Stretching zero-point energy of 1,2-dioxetane

Consider the 4 bonds to hydrogen of 1,2-dioxetane (SMILES C1COO1), leaving out all other motion: 1 and 2 are C–H (1.105 Å, a = 1.97 Å⁻¹); 3 and 4 are C–H (1.103 Å, a = 1.96 Å⁻¹). With Δrᵢ a bond's extension and aᵢ its Morse parameter, let xᵢ = aᵢΔrᵢ ∈ ℝ, pᵢ = −i∂/∂xᵢ and yᵢ = 1 − exp(−xᵢ). Wilson's kinetic matrix and B3LYP/def2-SVP force constants, rounded and without couplings under 0.4%, give symmetric matrices g and f. In cm⁻¹, H = p·gp + y·fy, with

p·gp = 70.4(p₁² + p₂²) + 69.7(p₃² + p₄²) − 3.7(p₁p₃ + p₂p₄),
y·fy = 33200(y₁² + y₂²) + 34100(y₃² + y₄²) + 690(y₁y₃ + y₂y₄).

Bound its lowest eigenvalue E. All claims are about this model, not about experiment.

Bounds, including any figure marked "at least", are rounded outwards (lower ones down, upper ones up); within lower bounds, ε and d·η/2 are rounded up, and the bonds' energies down, while the full N is shrunk slightly. The percentages below come from the printed numbers.

Uncoupled, each bond would be a Morse oscillator with energy √(gᵢᵢfᵢᵢ) − gᵢᵢ/4, in all 2·1511.2165 + 2·1524.2527 = 6070.9384. Since |2gᵢⱼpᵢpⱼ| ≤ ε(gᵢᵢpᵢ² + gⱼⱼpⱼ²) for ε = |gᵢⱼ|/√(gᵢᵢgⱼⱼ), and likewise for f, paying for the cross terms leaves the shares (0.973, 0.973, 0.973, 0.973) of the gᵢᵢ and (0.989, 0.989, 0.989, 0.989) of the fᵢᵢ. So E ≥ 2·1482.59 + 2·1495.38 = 5955.94, and with one quantum in bond 1 the next level is at least 8818.38.

Completing a square with any vector field F(x) gives p·gp ≥ div F − F·g⁻¹F. Take F = N(y − η) for a matrix N with diagonal d, so that div F = Σdᵢ(1 − yᵢ), and put η = f⁻¹d/2. What remains is a quadratic form, and

E ≥ tr N − d·η/2 whenever f − Nᵀg⁻¹N ⪰ 0.

For N = diag(1516.1, 1516.1, 1529, 1529) that matrix has the pivots 527, 527, 3.14, 3.14, and E ≥ 6090.2 − 68.20. The choice N = √(gf) makes the matrix vanish. Its trace is half the sum of the harmonic frequencies 3042.0, 3042.0, 3097.9, 3097.9, which before their rounding is at least 6139.9563. It has d = (1528.56, 1528.56, 1541.42, 1541.42) and η = (0.0228, 0.0228, 0.0224, 0.0224), whose unrounded values give d·η/2 ≤ 69.3158. A rounded version that passes the test exactly is N = [1528.55, 0, −12.64, 0; 0, 1528.55, 0, −12.64; −12.17, 0, 1541.42, 0; 0, −12.17, 0, 1541.42], which gives 6070.624.

From above, take the product of exp(−bᵢ(1 − mᵢ)xᵢ + bᵢyᵢ), with b = (21.72, 21.72, 22.12, 22.12) and means ⟨y⟩ = m = (0.0228, 0.0228, 0.0224, 0.0224). Its energy is 3001.45 (kinetic) + 3000.75 (variances) + 69.44 (m·fm). Ritz's method multiplies it by polynomials in y. Each distance below is to the best opposite bound, 6070.648571 or 6070.648573, relative to the anharmonic correction 69.3158.

method | bound | distance | time
N diagonal | ≥ 6022.00 | 70% | 20 ms
N on bonds that meet (8 entries) | ≥ 6070.6405 | 0.012% | 20 ms
N full (16 entries) | ≥ 6070.6405 | 0.012% | 3 ms
degree 0 (1 function) | ≤ 6071.7 | 1.5% | 30 ms
degree 2 (15 functions) | ≤ 6070.665 | 0.024% | 20 ms
degree 4 (70 functions) | ≤ 6070.648589 | 2.6×10⁻⁵% | 20 ms
degree 6 (210 functions) | ≤ 6070.648573 | 2.9×10⁻⁶% | 40 ms

Temple's inequality, with the variance 0.001365 at degree 6 and the next level's bound 8818.38, gives E ≥ 6070.648571. That beats the full N. So 6070.648571 ≤ E ≤ 6070.648573 for 1,2-dioxetane, and the uncoupled value is too high by at least 0.28.

Forcing some entries of N to zero, and maximizing its trace again, shows what the 4 kinds of pair with the largest |NᵢⱼNⱼᵢ| are worth; the loss is the fall in the lower bound. Couplings are relative to the geometric mean of the diagonal, and the correlation of the y's is the Ritz state's.

pairs | bonds | in g | in f | correlation | loss
(1,3) (2,4) | C–H, C–H | −0.026 | 0.010 | −0.018 | 49
(1,2) | C–H, C–H | 0 | 0 | −2×10⁻¹¹ | <0.3
(1,4) (2,3) | C–H, C–H | 0 | 0 | −2×10⁻¹¹ | <0.3
(3,4) | C–H, C–H | 0 | 0 | −2×10⁻¹¹ | <0.3

For other masses, recalculate the full N, and the Ritz value at degree 6 with b and m adapted to the new g. A deuteron on bond 1 makes g₁₁ = 37.97 and 5672.4269 ≤ E ≤ 5672.4355. A deuteron on bond 3 makes g₃₃ = 37.6 and 5669.0413 ≤ E ≤ 5669.0499. In this model deuterium therefore prefers bond 3 (C–H), by at least 3.3 cm⁻¹.

Gaps and ratios use the printed bounds unless stated. Intermediate decimals and uncertified values are each rounded from full precision. The final lower bound is from Temple's inequality. The rounded N that is printed proves less.